Gap of a frustration-free condensate with 3 modes

N bosons with annihilators a, b, c have the Hamiltonian H/N, where H = B₁†B₁ + 2B₂†B₂ + 3B₃†B₃ + 3B₄†B₄ and
B₁ = a² − ab
B₂ = a² − bc
B₃ = b² − bc
B₄ = bc − c²
Bound the least nonzero level Δ as N → ∞.

All bounds are rounded outwards (lower ones down, upper ones up). The percentage width comes from the printed bounds.

H is a sum of positive terms hᵢⱼ, one for each pair of particles. On monomials in the creation operators it acts by differentiation, and is an integer matrix. Two particles: H = [[6,−1,0,−2,0], [−2,1,0,0,0], [0,0,6,−3,0], [−4,0,−6,8,−6], [0,0,0,−3,6]] on a²,ab,b²,bc,c²; and H = 0 on any other pair. So a pair term has norm at most 13.721.

Upper bounds. A condensate φ on which every B vanishes has zero energy. Move one boson to an eigenvector of the weighted sum of ∇B∇Bᵀ/|φ|². That state is an eigenstate of H/N up to an error of order 1/√N, so each nonzero eigenvalue x is at least Δ. For example, by amplitudes a:b:c,
1:1:1 has [[9,−5,−4], [−5,9,−4], [−4,−4,8]]/3, x(x − 4)(3x − 14) = 0, so Δ ≤ 4.

Lower bounds. H² sums products of pair terms that coincide (≥ 0), share one particle (T) or are disjoint (R ≥ 0). If T + tR ≥ κH for n particles and some fixed t, averaging over the n-subsets of N particles gives T + tR(n − 3)/(N − 3) ≥ κH(N − 2)/(n − 2). For large N the left side is at most H², so Δ ≥ κ/(n − 2). For n = 3, κ is the least generalized eigenvalue away from the zero mode. On the class of connected states on which H acts:
a³,a²b,a²c,ab²,abc,ac²,b³,b²c,bc²,c³: H = [[18,−2,0,0,−2,0,0,0,0,0], [−6,8,0,−2,0,0,0,−4,0,0], [0,0,6,0,−1,0,0,0,−4,0], [0,−2,0,8,−3,0,0,0,0,0], [−12,0,−2,−6,9,−6,0,0,0,0], [0,0,0,0,−3,6,0,0,0,0], [0,0,0,0,0,0,18,−6,0,0], [0,−4,0,0,0,0,−18,22,−12,0], [0,0,−4,0,0,0,0,−12,22,−18], [0,0,0,0,0,0,0,0,−6,18]], T = [[222,−38,4,4,−26,0,0,8,0,0], [−114,44,0,−18,14,0,36,−64,36,0], [12,0,8,6,−8,6,0,36,−56,36], [12,−18,6,26,−9,0,0,0,0,0], [−156,28,−16,−18,32,−6,0,0,0,0], [0,0,6,0,−3,0,0,0,0,0], [0,12,0,0,0,0,270,−156,54,0], [24,−64,36,0,0,0,−468,482,−360,162], [0,36,−56,0,0,0,162,−360,482,−468], [0,0,12,0,0,0,0,54,−156,270]], κ = −1.968
That proves nothing.

Lower bounds on Δ as n grows. Knabe's version uses only the n-particle gap ε and the pair term's norm, and the other columns are κ/(n − 2):
n | largest matrix | gap ε of H ≥ | Knabe (ε − 13.721)/(n − 2) | t = 0 | t = 1 | t = 100 | seconds
3 | 10 | 1.712 | none | fails (≈ −2.0) | fails (≈ −2.0) | fails (≈ −2.0) | 0.01
4 | 15 | 3.511 | none | fails (≈ −0.38) | 0.921 | 3.39 | 0.01
5 | 21 | 5.912 | none | 0.662 | 1.46 | 3.976 | 0.02
7 | 36 | 12.55 | none | 0.912 | 2.21 | 3.989 | 0.02
10 | 66 | 27.1 | 1.67 | 1.02 | 3.20 | 3.9941 | 0.03
15 | 136 | 54.29 | 3.12 | 1.10 | 3.71 | 3.9966 | 0.07
25 | 351 | 94.36 | 3.50 | 1.15 | 3.84 | 3.9981 | 0.7

So 3.9981 ≤ Δ ≤ 4, a width of 0.048% of the upper bound. A worst state (uncertified) at n = 25, t = 100 has mean composition 33:33:34%, against 33:33:33% (100% in all before rounding) for the best condensate above.